A ground-state bootstrap for a spin-½ chain with XZX, XZ and ZX terms

Each site n ∈ ℤ has a spin ½, with Pauli matrices Xₙ, Yₙ, Zₙ, and

H = Σₙ [XₙZₙ₊₁Xₙ₊₂ + 0.25 XₙZₙ₊₁ + ZₙXₙ₊₁].

Without a trial state, bound ⟨ZₙXₙ₊₁⟩ and the energy per site, e, in every translation-invariant ground state.

Bounds are rounded outwards (lower ones down, upper ones up). Widths and percentages come from the printed bounds.

A ground state is stationary and no local operator A can lower its energy, so ⟨[H, A]⟩ = 0 and ⟨A†[H, A]⟩ ≥ 0. Here

[H, Xₙ] = 2i(0.25Xₙ₋₁Yₙ + YₙXₙ₊₁ + Xₙ₋₁YₙXₙ₊₁),
[H, Yₙ] = 2i(−0.25Xₙ₋₁Xₙ + Zₙ₋₁Zₙ − XₙXₙ₊₁ + 0.25ZₙZₙ₊₁ + Xₙ₋₂Zₙ₋₁Zₙ − Xₙ₋₁XₙXₙ₊₁ + ZₙZₙ₊₁Xₙ₊₂),
[H, Zₙ] = 2i(−Zₙ₋₁Yₙ − 0.25YₙZₙ₊₁ − Xₙ₋₂Zₙ₋₁Yₙ − YₙZₙ₊₁Xₙ₊₂).

A semidefinite program over locally translation-invariant density matrices on four spins gives only ⟨ZₙXₙ₊₁⟩ ≥ −0.708. Each line adds one equation, or the real part of one inequality, rescaled and with its strings translated to the origin. It was picked for its gain and brevity, from up to 12 violated ones tried at that step. Its value at the previous optimum and the program's new bound follow. Any last steps that gained almost nothing are left out.
- A = 2X₁Z₂ − iY₁Z₂: ⟨4X₁ + 11X₁Z₂ + 4Z₁X₂ + 28X₁Z₂X₃ + 4Z₁X₂Z₃ + 16Z₁X₂Z₃X₄⟩ ≤ 0 (was 13.17), and now ⟨ZₙXₙ₊₁⟩ ≥ −0.699.
- A = X₁Y₂: ⟨X₁ + 4X₁X₂ + 4X₁X₂X₃ − X₁Y₂Y₃ − X₁Z₂Z₃ − 4X₁Z₂Z₃X₄⟩ = 0 (was −1.69), and now ⟨ZₙXₙ₊₁⟩ ≥ −0.685.
- A = X₁Y₂X₃: ⟨4X₁ + 5X₁X₂ − 5X₁Y₂Y₃X₄⟩ = 0 (was 1.51), and now ⟨ZₙXₙ₊₁⟩ ≥ −0.675.
- A = Y₂ − 2X₁Y₂ − 2iX₁Z₂: ⟨6Z₁ − 11X₁Z₂ + 12Z₁X₂ − 2X₁Z₃ + 2X₁X₂Z₃ − 18X₁Z₂X₃ − 8X₁Z₃X₄ + 8X₁X₂Z₃X₄⟩ ≥ 0 (was −1.39), and now ⟨ZₙXₙ₊₁⟩ ≥ −0.671.

Starting afresh from ⟨ZₙXₙ₊₁⟩ ≤ 0.708:
- A = X₁ − iY₁X₂: ⟨4X₁ + X₁Z₂ + 8Z₁X₂ + X₁X₃ + 6X₁Z₂X₃⟩ ≤ −4 (was 5.66), and now ⟨ZₙXₙ₊₁⟩ ≤ 0.330.
- A = X₁Y₂X₃: ⟨4X₁ + 5X₁X₂ − 5X₁Y₂Y₃X₄⟩ = 0 (was −4.98), and now ⟨ZₙXₙ₊₁⟩ ≤ 0.051.
- A = Y₁: ⟨5X₁X₂ − 5Z₁Z₂ + 4X₁X₂X₃ − 4X₁Z₂Z₃ − 4Z₁Z₂X₃⟩ = 0 (was 1.30), and now ⟨ZₙXₙ₊₁⟩ ≤ 0.033.

Starting afresh from e ≤ 1.472:
- A = Y₁ + iX₁X₂: ⟨4X₁ + 2X₁Z₂ + Y₁Y₂ + 8Z₁X₂ + X₁X₃ + 10X₁Z₂X₃ + 4Y₁Y₂X₃⟩ ≤ −4 (was 17.60), and now e ≤ 0.080.
- A = 2X₁ − iY₁X₂ + 2Z₁X₂: ⟨16Z₁ + 16X₁X₂ + 11X₁Z₂ − 60Z₁X₂ − 4X₁X₃ + 4X₁X₂X₃ − 24X₁Z₂X₃ + 16Y₁Y₂X₃ + 16Z₁Z₂X₃ + 16X₁Z₂Z₃X₄⟩ ≥ 16 (was −21.43), and now e ≤ −0.085.
- A = 2X₁ − iY₁X₂: ⟨16X₁ + 5X₁Z₂ + 28Z₁X₂ + 4X₁X₃ + 24X₁Z₂X₃⟩ ≤ −16 (was −7.09), and now e ≤ −0.189.

The state may be averaged over complex conjugation and over the Pauli strings that commute with H, which settles many equations. With the remaining ones that fit the window (for single strings A within it), and the inequalities of all A on k adjacent spins, the bounds are as follows. Widths are those of e, relative to the estimate |e| ≈ 1.4695 from the trial state below.

spins | k | equations | ⟨ZₙXₙ₊₁⟩ | e | width / |e| | time
3 | 1 | 1 | −0.708 to 0.597 | −1.546 to 0.001 | 105% | 0.06 s
4 | 2 | 6 | −0.587 to −0.027 | −1.472 to −0.375 | 75% | 0.2 s
5 | 3 | 28 | −0.5433 to −0.5409 | −1.4697 to −1.4674 | 0.16% | 2 s
6 | 3 | 120 | −0.54286 to −0.54198 | −1.4697 to −1.4685 | 0.082% | 33 s

A matrix-product state of bond dimension 8 has ⟨ZₙXₙ₊₁⟩ = −0.5424 and proves e ≤ −1.4695. On five spins:

conditions | ⟨ZₙXₙ₊₁⟩
equations only | −0.576 to 0.576
equations, k = 1 | −0.576 to 0.340
equations, k = 2 | −0.555 to −0.103
equations, k = 3 | −0.5433 to −0.5409
e ≤ −1.4695 only | −0.5475 to −0.5381
equations, k = 3, e ≤ −1.4695 | −0.54314 to −0.54232

The interval from commutators, of width 0.0024, is 3.9 times narrower than the one from the trial energy, of width 0.0094. Without a trial state, the best bounds are −0.54286 ≤ ⟨ZₙXₙ₊₁⟩ ≤ −0.54198 and −1.4697 ≤ e ≤ −1.4685. They come from the first table's row for six spins. The programs' certificates are not printed.